Stability against breakup of an exciton on a neutral donor with hole mass 1.5 and electron masses 1.5 and 1 in a plane

Four point charges move in a continuous plane, with H = Σ pᵢ²/2mᵢ + Σᵢ<ⱼ qᵢqⱼ/rᵢⱼ and ħ = 1. Particles 1 to 4 have charges +1, +1, −1, −1 and masses ∞, 1.5, 1.5, 1. E is the bottom of the spectrum. Labels such as 13 name groups of particles. Is there a bound state, and by how much?

All bounds are rounded outwards (lower ones down, upper ones up), with T and the required −V rounded up. Percentages come from the printed numbers and, except the first trial function's, are rounded down.

By the HVZ theorem the continuum starts at the lowest breakup into two fragments. A trial energy proves binding only against lower bounds on those. A fragment with no attraction counts as 0, and a pair with attraction −g/r and ν = 1/mᵢ + 1/mⱼ has −2g²/ν. Triples are bounded below by a verified local energy (Barta) or by their pairs. Upper bounds come from Gaussians or from their own breakups. Rounded outwards:
13: g = 1, ν = 2/3, energy −3
14: g = 1, ν = 1, energy −2
23: g = 1, ν = 4/3, energy −1.5
24: g = 1, ν = 5/3, energy −1.2
123: [−3.0181, −3.0068], at least 0.22% below its pair 13
124: [−2.0415, −2.0290], at least 1.4% below its pair 14
134: [−3.0434, −3.0247], at least 0.82% below its pair 13
234: [−1.5616, −1.5511], at least 3.4% below its pair 23

The breakups are:
fragments | their charges | energy
13 + 24 | 0, 0 | −4.2
14 + 23 | 0, 0 | −3.5
134 + 2 | −1, +1 | [−3.0434, −3.0247]
123 + 4 | +1, −1 | [−3.0181, −3.0068]
124 + 3 | +1, −1 | [−2.0415, −2.0290]
234 + 1 | −1, +1 | [−1.5616, −1.5511]
12 + 34 | +2, −2 | 0
The lowest is 13 + 24.

A first trial function is exp(−Σ aᵢⱼrᵢⱼ²), with a₁₃ = 3.5, a₁₄ = 0.011, a₂₃ = 0.0060, a₂₄ = 0.56 and the rest zero. Its kinetic energy is Σaν ≈ (3.5 × 2/3 + 0.011 × 1 + 0.0060 × 4/3 + 0.56 × 5/3) ≈ 3.29. Each ⟨1/r⟩ is √(2π/Ω), where Ω is the pair's resistance in a network of conductances aᵢⱼ: Ω₁₂ = 59.60, Ω₁₃ = 0.2854, Ω₁₄ = 59.08, Ω₂₃ = 59.68, Ω₂₄ = 1.773, Ω₃₄ = 59.16. The potential energy is 0.3247 − 4.692 − 0.3261 − 0.3245 − 1.883 + 0.3259 ≈ −6.58. The total, about −3.29, is 22% short of −4.2000.

Sums of such Gaussians, with every aᵢⱼ locally optimized as a random search adds terms, under a growing cap on their widths, give in ball arithmetic the upper bounds U. Margins are relative, and rounded down.
Gaussians | U | margin below −4.2000 | seconds
1 | −3.29 | −21.7% | 0.08
3 | −3.97 | −5.48% | 0.3
8 | −4.16 | −0.953% | 0.8
20 | −4.3403 | 3.34% | 1.5
60 | −4.3879 | 4.47% | 3.1
200 | −4.3938 | 4.61% | 12

U first passes −4.2000 with 20 Gaussians. The system is bound, by at least 0.193. A separate splitting of H into triples gives E ≥ −5.181, so the binding energy is at most 0.981.

In the last trial state (⟨1/r⟩ is rounded so as to raise the energy, and ⟨r⟩ is uncertified):
pairs | qᵢqⱼ | ⟨1/r⟩ | ⟨r⟩ | ⟨r⟩ of the pair alone
12 | +1 | 1.5535 | 0.985 | –
13 | −1 | 5.2907 | 0.400 | 0.333
14 | −1 | 2.3842 | 0.903 | 0.500
23 | −1 | 1.9719 | 0.982 | 0.667
24 | −1 | 2.2906 | 0.841 | 0.833
34 | +1 | 1.5964 | 1.04 | –
Its potential energy is thus V ≤ −8.7875, and its kinetic energy is found to be T ≤ 1.0173/m₂ + 3.8225/m₃ + 1.1674/m₄. For other masses the same state, best dilated, gives E ≤ −V²/(4T). That proves binding if it's below each breakup whose fragments don't have opposite charges, since a 1/r tail binds any that do. For example:
change | T | E ≤ | those breakups ≥ | verdict
m₂ × 0.5 | 5.0722 | −3.806 | −3.858 (13 + 24) | undecided
m₂ × 0.9 | 4.4693 | −4.319 | −4.149 (13 + 24) | bound
m₂ × 1.1 | 4.3323 | −4.456 | −4.246 (13 + 24) | bound
m₂ × 2 | 4.0549 | −4.760 | −4.500 (13 + 24) | bound
m₃ × 0.5 | 6.9423 | −2.780 | −3.000 (14 + 23) | undecided
m₃ × 0.9 | 4.6771 | −4.127 | −3.900 (13 + 24) | bound
m₃ × 1.1 | 4.1623 | −4.638 | −4.500 (13 + 24) | bound
m₃ × 2 | 3.1198 | −6.187 | −7.200 (13 + 24) | undecided
m₄ × 0.5 | 5.5614 | −3.471 | −3.750 (13 + 24) | undecided
m₄ × 0.9 | 4.5237 | −4.267 | −4.125 (13 + 24) | bound
m₄ × 1.1 | 4.2879 | −4.502 | −4.270 (13 + 24) | bound
m₄ × 2 | 3.8103 | −5.066 | −5.500 (14 + 23) | undecided
At the original masses it's enough that −V ≥ 8.5919 > √(4 × 4.3940 × 4.2000). The repulsions add up to at most 3.150 and can only raise thresholds, so they could all be 6.2% stronger.